Bazley's bounds for two charged anyons with statistics parameter 3/4 in a trap

Two anyons in a plane gain the phase exp(iπα), α = 3/4, on exchange, and their wavefunction vanishes at contact. They have H = ½(p₁² + p₂² + r₁² + r₂²) + V in oscillator units, with V = 0.8/r at distance r. E is the third level with relative angular momentum −2 + α and an unexcited centre of mass.

Bounds are rounded outwards (lower ones down, upper ones up). Gaps and other percentages come from the printed numbers.

Write the state as f(r) times the free r^(5/4) exp(−r²/4). On f, H = 13/4 + K + V, and means ⟨…⟩ have the weight r^(7/2) exp(−r²/2). Here Krᵏ = k rᵏ − k(k + 5/2) rᵏ⁻², so Kr² = −9 + 2r² and Kr⁴ = −26r² + 4r⁴. ⟨Krᵏ⟩ = 0 and ⟨r⟩ = μ = √2 Γ(11/4)/Γ(9/4) ≈ 2.007553 give ⟨r²⟩ = 9/2, ⟨r³⟩ = (11/2)μ, ⟨r⁴⟩ = 117/4, ⟨r⁵⟩ = (165/4)μ, ⟨r⁶⟩ = 1989/8, ⟨r⁷⟩ = (3135/8)μ, ⟨r⁸⟩ = 41769/16 and ⟨r⁹⟩ = (72105/16)μ.

K has eigenfunctions f₀ = 1, f₁ = 1 − (2/9)r² and f₂ = 1 − (4/9)r² + (4/117)r⁴, at 0, 2 and 4, and ⟨f₁²⟩ = ⟨1 − (4/9)r² + (4/81)r⁴⟩ = 1 − 2 + 13/9 = 4/9 and ⟨f₂²⟩ = ⟨1 − (8/9)r² + (280/1053)r⁴ − (32/1053)r⁶ + (16/13689)r⁸⟩ = 1 − 4 + 70/9 − 68/9 + 119/39 = 32/117. If P projects on the first n, Schwarz's inequality gives Bazley's V ≥ P(PV⁻¹P)⁻¹P. K plus this smaller operator is an n × n matrix with all other levels untouched, so its levels are lower bounds. V⁻¹ = r/0.8 needs
⟨f₀|r|f₀⟩ = ⟨r⟩ = μ
⟨f₀|r|f₁⟩ = ⟨r − (2/9)r³⟩ = μ − (11/9)μ = −(2/9)μ
⟨f₁|r|f₁⟩ = ⟨r − (4/9)r³ + (4/81)r⁵⟩ = μ − (22/9)μ + (55/27)μ = (16/27)μ
⟨f₀|r|f₂⟩ = ⟨r − (4/9)r³ + (4/117)r⁵⟩ = μ − (22/9)μ + (55/39)μ = −(4/117)μ
⟨f₁|r|f₂⟩ = ⟨r − (2/3)r³ + (140/1053)r⁵ − (8/1053)r⁷⟩ = μ − (11/3)μ + (1925/351)μ − (1045/351)μ = −(56/351)μ
⟨f₂|r|f₂⟩ = ⟨r − (8/9)r³ + (280/1053)r⁵ − (32/1053)r⁷ + (16/13689)r⁹⟩ = μ − (44/9)μ + (3850/351)μ − (4180/351)μ + (24035/4563)μ = (2000/4563)μ.
Normalized, V⁻¹ ≈ [[2.509, −0.8365, −0.1640], [−0.8365, 3.346, −1.148], [−0.1640, −1.148, 4.022]], which is inverted before rounding.
For n = 3, inverting and adding K gives [[0.44559, 0.13042, 0.05542], [0.13042, 2.36951, 0.11083], [0.05542, 0.11083, 4.28257]], with third eigenvalue 4.290 < 6, so E − 13/4 ≥ 4.289.

Rayleigh–Ritz in the same functions gives upper bounds. Here are the bounds on E − 13/4, with gaps relative to V's shift of this level, about 0.369.
n | lower | upper | gap
3 | 4.289 | 4.392 | 28%
4 | 4.332 | 4.375 | 12%
8 | 4.3606 | 4.3699 | 2.5%
16 | 4.3669 | 4.3695 | 0.70%
32 | 4.36865 | 4.36934 | 0.19%
The last step divides the gap by 0.70/0.19 ≈ 3.7 ≈ 2^1.9, and 97% of the rest is the lower bound's, measured from the middle of the final enclosure. Even functions miss the cusp f′(0)/f(0) = 8/35. Inner projections and Rayleigh–Ritz on 8 powers of r, odd ones included (30 ms), give 4.3693196964 ≤ E − 13/4 ≤ 4.3693196999. Altogether 7.6193196964 ≤ E ≤ 7.6193196999.